Completing the square for HeH₄⁵⁺ as a piece of the face-centred cubic lattice

Nuclei 1–5, of charges 1, 1, 2, 1, 1, are fixed at (0,1,1), (1,0,1), (1,1,0), (1,2,1) and (2,1,1), in units of 1.2/√2. An electron in ℝ³, at distances r₁, …, r₅ from them, has H = −½Δ − 1/r₁ − 1/r₂ − 2/r₃ − 1/r₄ − 1/r₅ in atomic units. We bound its ground energy E from below by an inequality that holds point by point.

Bounds are rounded outwards (lower ones down, upper ones up). Gaps, and the percentages of them closed, come from the printed numbers.

For any real vector field F, ‖∇ψ + Fψ‖² ≥ 0 shows that E is at least the infimum of W = V + ½div F − ½|F|², V being H's potential. With unit vectors uᵢ pointing away from the nuclei, div uᵢ = 2/rᵢ. So F = u₁ + u₂ + 2u₃ + u₄ + u₅ cancels V exactly, but reaches |F| = 6 far away and proves only E ≥ −18.

The point group C₄v makes the sites within {1,2,4,5} equivalent. The distances are
site | to 1 | to 2 | to 3 | to 4 | to 5
1 | 0 | 1.2 | 1.2 | 1.2 | 1.70
3 | 1.2 | 1.2 | 0 | 1.2 | 1.2

Keep those cusps but let F = Σ fᵢuᵢ weaken with tᵢ = rᵢ/(rᵢ + 1). Then V + ½div F = Σ [(fᵢ − Zᵢ)/rᵢ + ½uᵢ·∇fᵢ], Zᵢ being the charges. Tuning the coefficients, and then searching among round ones nearby, gives
f₁ = 1 − 1.7t₁ − 3.1t₁² + 2.6t₁(t₂+t₄) + 1.1t₁t₃ − 2.1t₁t₅,
f₃ = 2 − 2.2t₃ − 3.5t₃² + 1.3t₃(t₁+t₂+t₄+t₅),
and the others by symmetry. Far away every t is 1, so Σ fᵢ = 4×0.4 + 1.5 = 3.1 and W = −4.805. At some nearer points, in floating point, with W from the two rounded columns before it:
point | all tᵢ | all fᵢ | V + ½div F | ½F² | W
centroid | 0.46 0.46 0.40 0.46 0.46 | 0.42 0.42 1.51 0.42 0.42 | −4.981 | 0.703 | −5.684
midway 1–2 | 0.38 0.38 0.51 0.57 0.57 | 0.61 0.61 1.23 0.29 0.29 | −4.374 | 1.254 | −5.628
midway 1–3 | 0.38 0.51 0.38 0.51 0.57 | 0.62 0.25 1.64 0.25 0.31 | −4.621 | 0.831 | −5.452
midway 1–5 | 0.46 0.46 0.46 0.46 0.46 | 0.45 0.45 1.35 0.45 0.45 | −4.765 | 0.909 | −5.674
1 beyond 1, seen from the centroid | 0.50 0.67 0.68 0.67 0.73 | 0.72 0.17 1.16 0.17 0.43 | −1.790 | 3.316 | −5.106
At a nucleus W stays finite, but can depend on the direction of approach: −4.62 ± 0.75 at 1 and −4.97 ± 0.44 at 3. The lowest value that a search finds is −5.774, at the distances 1.5, 1.1, 0.45, 1.5, 1.1 from the nuclei. Points prove nothing between them, so interval arithmetic covers space, up to symmetry, with about 40000 boxes, and proves W ≥ −5.78 in all of them and beyond. Hence E ≥ −5.78.

W is concave in the coefficients, so tuning them is a convex problem. The proved floors below come from unrounded coefficients, tuned with a penalty on their size and a margin far away to spare boxes; the last column is the optimum without those, on sample points and uncertified. If ten million boxes give no proof, the penalty is raised, and the table counts only the last try. Gaps are measured from the top of −5.5623 ≤ E ≤ −5.5589, which 18 Sturmian shells give in 2.5 s.
terms in fᵢ | coefficients | E ≥ | gap/(−E) | boxes | time | optimum
tᵢ | 2 | −8.49 | 53% | 2000 | 0.4 s | −8.46
up to tᵢ² | 4 | −7.66 | 38% | 3000 | 0.3 s | −7.56
up to tᵢ⁴ | 8 | −6.31 | 14% | 20000 | 0.8 s | −6.29
up to tᵢ², tᵢtⱼ | 8 | −5.76 | 3.6% | 90000 | 1.4 s | −5.74
up to tᵢ³, tᵢtⱼ | 10 | −5.659 | 1.8% | 400000 | 3.8 s | −5.656
up to tᵢ⁴, tᵢtⱼ, tᵢ²tⱼ, tᵢtⱼ² | 20 | −5.596 | 0.67% | 1000000 | 8.8 s | −5.595

From the optimum −7.56, two more powers of tᵢ close 63% of the gap, and the products tᵢtⱼ instead close 91%. In the second row, 64% of the optimum's Lagrange multipliers sit within 0.05 of {1,2,4,5}, where W swings over −5.84 ± 1.72 with the direction. With the products that swing is ± 0.65. Leaving out one product and its symmetric partners lowers the optimum −5.74 to −6.41 for t₁t₃ (1.2 apart) and −5.78 for t₁t₂ (1.2 apart), but widens the fourth row's optimal gap by under a fifth for t₁t₅ (1.70 apart).